Bazley's bounds for two electrons on a sphere around a magnetic monopole, with truncated Coulomb repulsion

Two electrons on a sphere that is pierced evenly by three flux quanta have H = ½(π₁² + π₂²) + V, with V = 2/(0.5 + r) along the chord r, for unit radius. The π are kinetic momenta, every Landau level is kept, and there is no Zeeman term. E is the second level with total angular momentum 0, whose states are spatially antisymmetric.

Bounds are rounded outwards (lower ones down, upper ones up). Gaps come from the printed numbers.

Write the state as f(r) times the free state in the lowest Landau level. On f, H = 3/2 + K + V, and means ⟨…⟩ have the weight r⁷ on [0, 2]. Here Krᵏ = ¼k(k + 8) rᵏ − k(k + 6) rᵏ⁻², so Kr² = −16 + 5r² and Kr⁴ = −40r² + 12r⁴. ⟨Krᵏ⟩ = 0 and ⟨r⟩ = 16/9 give ⟨r²⟩ = 16/5, ⟨r³⟩ = 64/11, ⟨r⁴⟩ = 32/3, ⟨r⁵⟩ = 256/13, ⟨r⁶⟩ = 256/7, ⟨r⁷⟩ = 1024/15, ⟨r⁸⟩ = 128 and ⟨r⁹⟩ = 4096/17.

K has eigenfunctions f₀ = 1, f₁ = 1 − (5/16)r² and f₂ = 1 − (3/4)r² + (21/160)r⁴, at 0, 5 and 12, and ⟨f₁²⟩ = ⟨1 − (5/8)r² + (25/256)r⁴⟩ = 1 − 2 + 25/24 = 1/24 and ⟨f₂²⟩ = ⟨1 − (3/2)r² + (33/40)r⁴ − (63/320)r⁶ + (441/25600)r⁸⟩ = 1 − 24/5 + 44/5 − 36/5 + 441/200 = 1/200. If P projects on the first n, Schwarz's inequality gives Bazley's V ≥ P(PV⁻¹P)⁻¹P. K plus this smaller operator is an n × n matrix with all other levels untouched, so its levels are lower bounds. V⁻¹ = (0.5 + r)/2 needs
⟨f₀|0.5 + r|f₀⟩ = ⟨1/2 + r⟩ = 1/2 + 16/9 = 41/18
⟨f₀|0.5 + r|f₁⟩ = ⟨1/2 + r − (5/32)r² − (5/16)r³⟩ = 1/2 + 16/9 − 1/2 − 20/11 = −4/99
⟨f₁|0.5 + r|f₁⟩ = ⟨1/2 + r − (5/16)r² − (5/8)r³ + (25/512)r⁴ + (25/256)r⁵⟩ = 1757/20592
⟨f₀|0.5 + r|f₂⟩ = ⟨1/2 + r − (3/8)r² − (3/4)r³ + (21/320)r⁴ + (21/160)r⁵⟩ = −8/6435
⟨f₁|0.5 + r|f₂⟩ = ⟨1/2 + r − (17/32)r² − (17/16)r³ + (117/640)r⁴ + (117/320)r⁵ − (21/1024)r⁶ − (21/512)r⁷⟩ = −2/495
⟨f₂|0.5 + r|f₂⟩ = ⟨1/2 + r − (3/4)r² − (3/2)r³ + (33/80)r⁴ + (33/40)r⁵ − (63/640)r⁶ − (63/320)r⁷ + (441/51200)r⁸ + (441/25600)r⁹⟩ = 85303/8751600.
Normalized, V⁻¹ ≈ [[1.139, −0.09897, −0.008791], [−0.09897, 1.024, −0.1400], [−0.008791, −0.1400, 0.9747]], which is inverted before rounding.
For n = 2, inverting and adding K gives [[0.885, 0.086], [0.086, 5.985]], with second eigenvalue 3.435 + √(2.55² + 0.086²) ≈ 5.986 < 12, so E − 3/2 ≥ 5.986.
For n = 3, inverting and adding K gives [[0.886, 0.088, 0.021], [0.088, 6.005, 0.145], [0.021, 0.145, 13.047]], with second eigenvalue 6.004 < 21, so E − 3/2 ≥ 6.003.

Rayleigh–Ritz in the same functions gives upper bounds. Here are the bounds on E − 3/2, with gaps relative to V's shift of this level, about 1.01.
n | lower | upper | gap
2 | 5.986 | 6.009 | 2.3%
3 | 6.0035 | 6.0053 | 0.18%
4 | 6.00490 | 6.00516 | 0.026%
8 | 6.0051447 | 6.0051465 | 0.00018%
16 | 6.0051463960 | 6.0051464011 | 5.0×10⁻⁷%
Inner projections and Rayleigh–Ritz on 8 powers of r, odd ones included (40 ms), give 6.0051463996 ≤ E − 3/2 ≤ 6.0051464011. Altogether 7.5051463996 ≤ E ≤ 7.5051464011.